Intermediate Hamiltonians for a potential that changes its power in two dimensions

In the continuum in two dimensions, H = −∇² + V(r) (ħ = 1, mass ½), with V(r) = 30r⁴/(1 + r²). Bound the lowest level E with |m| = 1 and with |m| = 2, by splitting off a solvable harmonic Hamiltonian H₀ and projecting the rest on N functions. Errors, in brackets, are relative to the kinetic energy.

Bounds are rounded outwards (lower ones down, upper ones up). Errors come from the printed numbers; those marked "under" are worst cases, rounded up.

Write H = H₀ + W with W > 0. By Cauchy–Schwarz, W ≥ Σ|i⟩(B⁻¹)ᵢⱼ⟨j| for any N functions, where Bᵢⱼ = ⟨i|1/W|j⟩. Bazley takes H₀'s lowest eigenstates, so the levels are bounded below by those of an N×N matrix, but capped at the first level of H₀ that is left out. Ritz's upper bound uses ⟨i|W|j⟩ in place of B⁻¹. Integrals and eigenvalues are enclosed in interval arithmetic, and errors are measured from the middle of a validated node count's interval. The tables give that matrix's lowest eigenvalue, the cap, and the resulting bounds.

For |m| = 1, 13.88222312 < E < 13.88222313, with a kinetic energy near 8.50, and the next level is between 32.4971 and 32.4972, with a kinetic energy near 19.2. The base potential 29.16r² − 23.4 leaves W = 23.4 − 29.16r² + 30r⁴/(1 + r²). H₀'s levels begin −1.8, 19.8 and 41.4, and its first two reduced radial functions are r^(3/2) e^(−27r²/10) and (1 − 27r²/10)r^(3/2) e^(−27r²/10). In the first, ⟨1/W⟩ ≈ 0.0649425, whose inverse 15.3982 replaces ⟨W⟩ ≈ 16.2948. For N = 2, with normalized functions, B ≈ [[0.06494253, −0.01749071], [−0.01749071, 0.09217587]] and B⁻¹ ≈ [[16.22755, 3.079237], [3.079237, 11.43312]].
N | matrix's lowest | cap | lower | Ritz | lower, next level
1 | 13.598 | 19.8 | 13.59 (3.4%) | 14.50 (7.3%) | 19.8 (66%)
2 | 13.88112 | 41.4 | 13.8811 (0.013%) | 13.88259 (0.0043%) | 31.77 (3.8%)
3 | 13.882222773 | 63 | 13.88222277 (4.2×10⁻⁶%) | 13.882223178 (6.2×10⁻⁷%) | 32.480 (0.089%)

Lowering the base to 29.16r² − 56 makes W more nearly constant, but lowers the caps. In its lowest state, ⟨1/W⟩ ≈ 0.0205618, whose inverse 48.6339 replaces ⟨W⟩ ≈ 48.8948. For N = 2, with normalized functions, B ≈ [[0.02056178584, −0.001509932946], [−0.001509932946, 0.02225365173]] and B⁻¹ ≈ [[48.87744313, 3.316384321], [3.316384321, 45.16146519]].
N | matrix's lowest | cap | lower | Ritz | lower, next level
1 | 14.234 | −12.8 | −12.8 (314%) | 14.50 (7.3%) | −12.8 (236%)
2 | 13.8822656 | 8.8 | 8.80 (60%) | 13.88259 (0.0043%) | 8.8 (123%)
3 | 13.8822231066 | 30.4 | 13.882223106 (under 3×10⁻⁷%) | 13.882223178 (6.2×10⁻⁷%) | 30.4 (11%)
The cap sets the lower bound on E at N = 1 and 2.
The lowered base gives the better lower bound on E at N = 3.

For |m| = 2, 22.3356159 < E < 22.3356160, with a kinetic energy near 13.5, and the next level is between 41.88835 and 41.88836, with a kinetic energy near 24.5. With the base 29.16r² − 23.4, H₀'s levels begin 9, 30.6 and 52.2, and its first two reduced radial functions are r^(5/2) e^(−27r²/10) and (1 − 9r²/5)r^(5/2) e^(−27r²/10). In the first, ⟨1/W⟩ ≈ 0.0773103, whose inverse 12.9349 replaces ⟨W⟩ ≈ 13.8906. For N = 2, with normalized functions, B ≈ [[0.0773103340, −0.0228637266], [−0.0228637266, 0.106919535]] and B⁻¹ ≈ [[13.808122, 2.9527357], [2.9527357, 9.9842423]].
N | matrix's lowest | cap | lower | Ritz | lower, next level
1 | 21.935 | 30.6 | 21.93 (3.0%) | 22.90 (4.2%) | 30.6 (46%)
2 | 22.33049 | 52.2 | 22.3304 (0.039%) | 22.3372 (0.012%) | 41.06 (3.4%)
3 | 22.3355369 | 73.8 | 22.335536 (0.00059%) | 22.335630 (0.00010%) | 41.859 (0.12%)
4 | 22.33561114 | 95.4 | 22.3356111 (0.000036%) | 22.33561649 (4.0×10⁻⁶%) | 41.8873 (0.0043%)

Lowering the base to 29.16r² − 56 makes W more nearly constant, but lowers the caps. In its lowest state, ⟨1/W⟩ ≈ 0.0216295, whose inverse 46.2332 replaces ⟨W⟩ ≈ 46.4906. For N = 2, with normalized functions, B ≈ [[0.0216294697, −0.00159322677], [−0.00159322677, 0.0229721261]] and B⁻¹ ≈ [[46.4706218, 3.22295979], [3.22295979, 43.7545442]].
N | matrix's lowest | cap | lower | Ritz | lower, next level
1 | 22.633 | −2 | −2.0 (180%) | 22.90 (4.2%) | −2.0 (179%)
2 | 22.3357047 | 19.6 | 19.6 (20%) | 22.3372 (0.012%) | 19.6 (91%)
3 | 22.33560987 | 41.2 | 22.3356098 (0.000046%) | 22.335630 (0.00010%) | 41.20 (2.8%)
The cap sets the lower bound on E at N = 1 and 2.
The lowered base gives the better lower bound on E at N = 3.